Charge transfer with four strictly correlated electrons on 9 sites of a square lattice

A finite lattice model has four electrons, at most one per site. The sites are A (0,0), B (1,0), C (2,0), D (0,1), E (1,1), F (3,1), G (1,2), H (2,2), J (3,2):

  A B C
  D E   F
    G H J

The gate-screened pair energy 200(1/r − 1/√(r² + 4)) is rounded to w = 111, 60, 29, 23, 13, 11, 10, 7 at squared distances r² = 1, 2, 4, 5, 8, 9, 10, 13. For 0 ≤ x ≤ 0.5 the mean occupations are ρ = A 0.3 + x, B 0.5, C 0.5 − x, D 0.6 − x, E 1 − x, F 0.3, G 0.5, H 0.2 + x, J 0.1 + x. A plan is a mixture of configurations (lists of occupied sites) with these means, and V(x) is the least mean repulsion of any plan.

The pair energies are
    B   C   D   E  F   G   H   J
A 111  29 111  60 10  23  13   7
B     111  60 111 23  29  23  13
C          23  60 60  23  29  23
D             111 11  60  23  10
E                 29 111  60  23
F                     23  60 111
G                        111  29
H                            111

Lower bounds. For a potential u on the sites, let c be the least of repulsion minus summed u over the 126 configurations. Averaging over a plan gives V(x) ≥ c + Σ u_i ρ_i(x), a line of slope u_A + u_H + u_J − u_C − u_D − u_E. Each u below is optimal at the stated x, and a configuration that attains c is in brackets.
1. At x = 0, u = (79, 149, 67, 161, 281, 17, 142, 60, 0) has c = 306 − 569 = −263 (ACEG) and Σuρ = 597.4 − 370x, so V ≥ 334.4 − 370x.
2. At x = 0.5, u = (41, 108, 19, 30, 145, 0, 115, 140, 42) has c = 310 − 404 = −94 (ABGH) and Σuρ = 328.5 + 29x, so V ≥ 234.5 + 29x.
3. Lines 1 and 2 cross at x ≈ 0.25, where u = (86, 151, 24, 96, 211, 5, 84, 60, 0) has c = 378 − 508 = −130 (ABEH) and Σuρ = 437.4 − 185x, so V ≥ 307.4 − 185x.
4. Lines 1 and 3 cross at x ≈ 0.15, where u = (72, 142, 60, 127, 247, 10, 115, 60, 0) has c = 306 − 494 = −188 (ACEG) and Σuρ = 518.3 − 302x, so V ≥ 330.3 − 302x.
5. Lines 2 and 3 cross at x ≈ 0.34, where u = (86, 149, 22, 75, 190, 3, 122, 98, 0) has c = 378 − 523 = −145 (ABEH) and Σuρ = 427.8 − 103x, so V ≥ 282.8 − 103x.
6. Lines 1 and 4 cross at x ≈ 0.06, where u = (79, 149, 67, 134, 254, 17, 115, 60, 0) has c = 306 − 515 = −209 (ACEG) and Σuρ = 540.7 − 316x, so V ≥ 331.7 − 316x.
7. Lines 3 and 4 cross at x ≈ 0.20, where u = (72, 137, 55, 127, 242, 5, 115, 60, 0) has c = 306 − 484 = −178 (ACEG) and Σuρ = 506.8 − 292x, so V ≥ 328.8 − 292x.
8. Lines 2 and 5 cross at x ≈ 0.37, where u = (83, 146, 19, 72, 187, 0, 119, 140, 42) has c = 378 − 556 = −178 (ABEH) and Σuρ = 429.3 − 13x, so V ≥ 251.3 − 13x.

Upper bounds. At both ends, and wherever the highest line changes, a plan attains it:
x = 0: 0.3 ACEG + 0.2 BDEF + 0.1 BDEH + 0.1 BDEJ + 0.1 BEFG + 0.1 CDEG + 0.1 CDEH costs 0.3·306 + 0.2·345 + 0.1·388 + 0.1·328 + 0.1·326 + 0.1·388 + 0.1·306 = 334.4.
Lines 1 and 6, x = 2.7/54 = 0.05: 0.3 ACEG + 0.15 BDEJ + 0.15 CDEH + 0.1 BDEF + 0.1 BDEH + 0.1 BEFG + 0.05 AEFG + 0.05 BDFG costs 0.3·306 + 0.15·328 + 0.15·306 + 0.1·345 + 0.1·388 + 0.1·326 + 0.05·256 + 0.05·206 = 315.9.
Lines 6 and 4, x = 1.4/14 = 0.1: 0.2 ACEG + 0.2 BDEJ + 0.1 ACEH + 0.1 AEFG + 0.1 BDEH + 0.1 BDFG + 0.1 BEFG + 0.1 CDEH costs 0.2·306 + 0.2·328 + 0.1·251 + 0.1·256 + 0.1·388 + 0.1·206 + 0.1·326 + 0.1·306 = 300.1.
Lines 4 and 7, x = 1.5/10 = 0.15: 0.2 ACEH + 0.15 AEFG + 0.15 BDEJ + 0.15 BDFG + 0.1 ACEG + 0.1 BDEH + 0.1 BEGJ + 0.05 CDEH costs 0.2·251 + 0.15·256 + 0.15·328 + 0.15·206 + 0.1·306 + 0.1·388 + 0.1·316 + 0.05·306 = 285.
Lines 7 and 3, x = 21.4/107 = 0.2: 0.3 ACEH + 0.2 AEFG + 0.1 BDEH + 0.1 BDEJ + 0.1 BDFG + 0.1 BDGJ + 0.1 BEGJ costs 0.3·251 + 0.2·256 + 0.1·388 + 0.1·328 + 0.1·206 + 0.1·201 + 0.1·316 = 270.4.
Lines 3 and 5, x = 24.6/82 = 0.3: 0.3 BDGJ + 0.2 ACEH + 0.2 AEFH + 0.1 ABEH + 0.1 AEFG + 0.1 BEGJ costs 0.3·201 + 0.2·251 + 0.2·232 + 0.1·378 + 0.1·256 + 0.1·316 = 251.9.
Lines 5 and 8, x = 31.5/90 = 0.35: 0.3 AEFH + 0.25 BDGJ + 0.15 ACEH + 0.1 BEGJ + 0.05 ABEH + 0.05 ABGH + 0.05 ABGJ + 0.05 AEGJ costs 0.3·232 + 0.25·201 + 0.15·251 + 0.1·316 + 0.05·378 + 0.05·310 + 0.05·212 + 0.05·253 = 246.75.
Lines 8 and 2, x = 16.8/42 = 0.4: 0.3 AEFH + 0.2 BDGJ + 0.1 ABGH + 0.1 ABGJ + 0.1 ACEH + 0.1 AEHJ + 0.1 BEGJ costs 0.3·232 + 0.2·201 + 0.1·310 + 0.1·212 + 0.1·251 + 0.1·274 + 0.1·316 = 246.1.
x = 0.5: 0.3 AEHJ + 0.2 ABGJ + 0.2 AEFH + 0.1 ABGH + 0.1 BDGJ + 0.1 BFGH costs 0.3·274 + 0.2·212 + 0.2·232 + 0.1·310 + 0.1·201 + 0.1·269 = 249.
Mixing neighbouring plans attains it in between, so V is exact throughout. Its greatest sag below its end-to-end chord is 31.26, and relative to that the largest gap was 62% with 2 lines, 19% with 3, 11% with 4 and 4.6% with 5 to 7.

At a kink two potentials are optimal, so their difference stops a combination of counts n from fluctuating:
x | slope | in every optimal plan
0.05 | −370 → −316 | n(DEG) = 2
0.1 | −316 → −302 | n(GHJ) = 1
0.15 | −302 → −292 | n(BCEF) = 2
0.2 | −292 → −185 | 45n(AB) + 31n(FHJ) = 76
0.3 | −185 → −103 | 40n(GH) + 2n(AJ) − 19n(DE) = 23, and also n(AJ) = 1
0.35 | −103 → −13 | n(HJ) = 1
0.4 | −13 → 29 | 21n(ADE) + 19n(B) + 2n(G) = 42, and also n(ABDE) = 2
For any bias b between −292 and −185, V(x) − bx is least at x = 0.2.